Power iteration with two-sided bounds for a lattice exciton on two tetrahedra that share an edge

The bonds ⟨ij⟩ are 1–2, 1–3, 1–4, 2–3, 2–4, 3–4, 3–5, 3–6, 4–5, 4–6, 5–6. An electron hops with amplitude −t and a hole with −t′. They have energy U on the same site and V on bonded sites. Enclose the lowest eigenvalue E₀ for
  (a) t = 2; t′ = 2; U = −3; V = −2
  (b) t = 2 on 1–2, 5–6 and 1 elsewhere; t′ = 3 on 1–2, 3–4, 5–6 and 1 elsewhere; U = −8; V = 0
  (c) t = 1 on 1–2, 3–4, 5–6 and 2 elsewhere; t′ = 2 on 3–4 and 3 elsewhere; U = −2; V = −2

Bounds are rounded outwards (lower ones down, upper ones up). Percentages come from the rounded numbers as printed.

(a) Let ψ depend on the particles' sites, in the order named. No off-diagonal element is positive, so by Perron–Frobenius some ground state is nonnegative and has every symmetry. Up to the site permutations (1 5 2 6), (1 2) and (3 4), the amplitudes (with their weights) are ψ₁ on [1,1] (4), ψ₂ on [1,2] (4), ψ₃ on [1,3] (8), ψ₄ on [1,5] (8), ψ₅ on [3,1] (8), ψ₆ on [3,3] (2), ψ₇ on [3,4] (2). The weight w counts the configurations that share an amplitude. H is symmetric for the squared norm Σ wψ², and ⟨H⟩ = Σ wψ(Hψ)/Σ wψ². On the amplitudes, H acts as
  (Hψ)₁ = −3ψ₁ − 4ψ₂ − 4ψ₃ − 4ψ₅
  (Hψ)₂ = −4ψ₁ − 2ψ₂ − 4ψ₃ − 4ψ₅
  (Hψ)₃ = −2ψ₁ − 2ψ₂ − 6ψ₃ − 4ψ₄ − 2ψ₆ − 2ψ₇
  (Hψ)₄ = −4ψ₃ − 4ψ₄ − 4ψ₅
  (Hψ)₅ = −2ψ₁ − 2ψ₂ − 4ψ₄ − 6ψ₅ − 2ψ₆ − 2ψ₇
  (Hψ)₆ = −8ψ₃ − 8ψ₅ − 3ψ₆ − 4ψ₇
  (Hψ)₇ = −8ψ₃ − 8ψ₅ − 4ψ₆ − 2ψ₇

For any positive ψ, E₀ lies between the least and the greatest ratio Hψ/ψ (Collatz–Wielandt), taken entry by entry. A well-chosen constant minus H amplifies the ground state. Apply −1 − H repeatedly, removing common factors. Each row gives valid bounds, rounded outwards, with the first entry that sets each, and the best are kept:
ψ | Hψ | least ratio | greatest ratio
(1, 1, 1, 1, 1, 1, 1) | (−15, −14, −18, −12, −18, −23, −22) | −23.0000 (ψ₆) | −12.0000 (ψ₄)
(14, 13, 17, 11, 17, 22, 21) | (−230, −218, −286, −180, −286, −422, −402) | −19.1819 (ψ₆) | −16.3636 (ψ₄)
(216, 205, 269, 169, 269, 400, 381) | (−3620, −3426, −4694, −2828, −4694, −7028, −6666) | −17.5700 (ψ₆) | −16.7121 (ψ₂)
The last ψ has ⟨H⟩ = −40665324/2351310 ≤ −17.2947.

Hence −17.57 ≤ E₀ ≤ −17.2947, a gap of 1.9% of the trial energy's depth below the best unsymmetrized configuration (at −3). Numerically (uncertified) E₀ ≈ −17.3029, so the lower bound has 97% of the slack.

(b) Now
  (Hψ)₁ = −8ψ₁ − 5ψ₂ − 2ψ₃ − 2ψ₅
  (Hψ)₂ = −5ψ₁ − 2ψ₃ − 2ψ₅
  (Hψ)₃ = −ψ₁ − ψ₂ − 5ψ₃ − 2ψ₄ − ψ₆ − ψ₇
  (Hψ)₄ = −2ψ₃ − 5ψ₄ − 2ψ₅
  (Hψ)₅ = −ψ₁ − ψ₂ − 2ψ₄ − 4ψ₅ − ψ₆ − ψ₇
  (Hψ)₆ = −4ψ₃ − 4ψ₅ − 8ψ₆ − 4ψ₇
  (Hψ)₇ = −4ψ₃ − 4ψ₅ − 4ψ₆

Apply −1 − H repeatedly:
ψ | Hψ | least ratio | greatest ratio
(1, 1, 1, 1, 1, 1, 1) | (−17, −9, −11, −9, −10, −20, −12) | −20.0000 (ψ₆) | −9.0000 (ψ₂)
(16, 8, 10, 8, 9, 19, 11) | (−206, −118, −120, −78, −106, −272, −152) | −14.7500 (ψ₂) | −9.7500 (ψ₄)
(190, 110, 110, 70, 97, 253, 141) | (−2484, −1364, −1384, −764, −1222, −3416, −1840) | −13.5020 (ψ₆) | −10.9142 (ψ₄)
The last ψ has ⟨H⟩ = −7329408/571852 ≤ −12.8169.

Hence −13.5020 ≤ E₀ ≤ −12.8169, a gap of 14% of the trial energy's depth below the best unsymmetrized configuration (at −8). Numerically E₀ ≈ −12.8791, so the lower bound has 91% of the slack.

(c) Now
  (Hψ)₁ = −2ψ₁ − 4ψ₂ − 6ψ₃ − 4ψ₅
  (Hψ)₂ = −4ψ₁ − 2ψ₂ − 6ψ₃ − 4ψ₅
  (Hψ)₃ = −3ψ₁ − 3ψ₂ − 5ψ₃ − 6ψ₄ − 2ψ₆ − 2ψ₇
  (Hψ)₄ = −6ψ₃ − 4ψ₄ − 4ψ₅
  (Hψ)₅ = −2ψ₁ − 2ψ₂ − 4ψ₄ − 6ψ₅ − 3ψ₆ − 3ψ₇
  (Hψ)₆ = −8ψ₃ − 12ψ₅ − 2ψ₆ − 3ψ₇
  (Hψ)₇ = −8ψ₃ − 12ψ₅ − 3ψ₆ − 2ψ₇

Apply 1 − H repeatedly:
ψ | Hψ | least ratio | greatest ratio
(1, 1, 1, 1, 1, 1, 1) | (−16, −16, −21, −14, −20, −25, −25) | −25.0000 (ψ₆) | −14.0000 (ψ₄)
(17, 17, 22, 15, 21, 26, 26) | (−318, −318, −406, −276, −410, −558, −558) | −21.4616 (ψ₆) | −18.4000 (ψ₄)
(335, 335, 428, 291, 431, 584, 584) | (−6302, −6302, −8232, −5456, −8594, −11516, −11516) | −19.9397 (ψ₅) | −18.7491 (ψ₄)
The last ψ has ⟨H⟩ = −114310784/5891032 ≤ −19.4042.

Hence −19.9397 ≤ E₀ ≤ −19.4042, a gap of 3.1% of the trial energy's depth below the best unsymmetrized configuration (at −2). Numerically E₀ ≈ −19.4207, so the lower bound has 97% of the slack.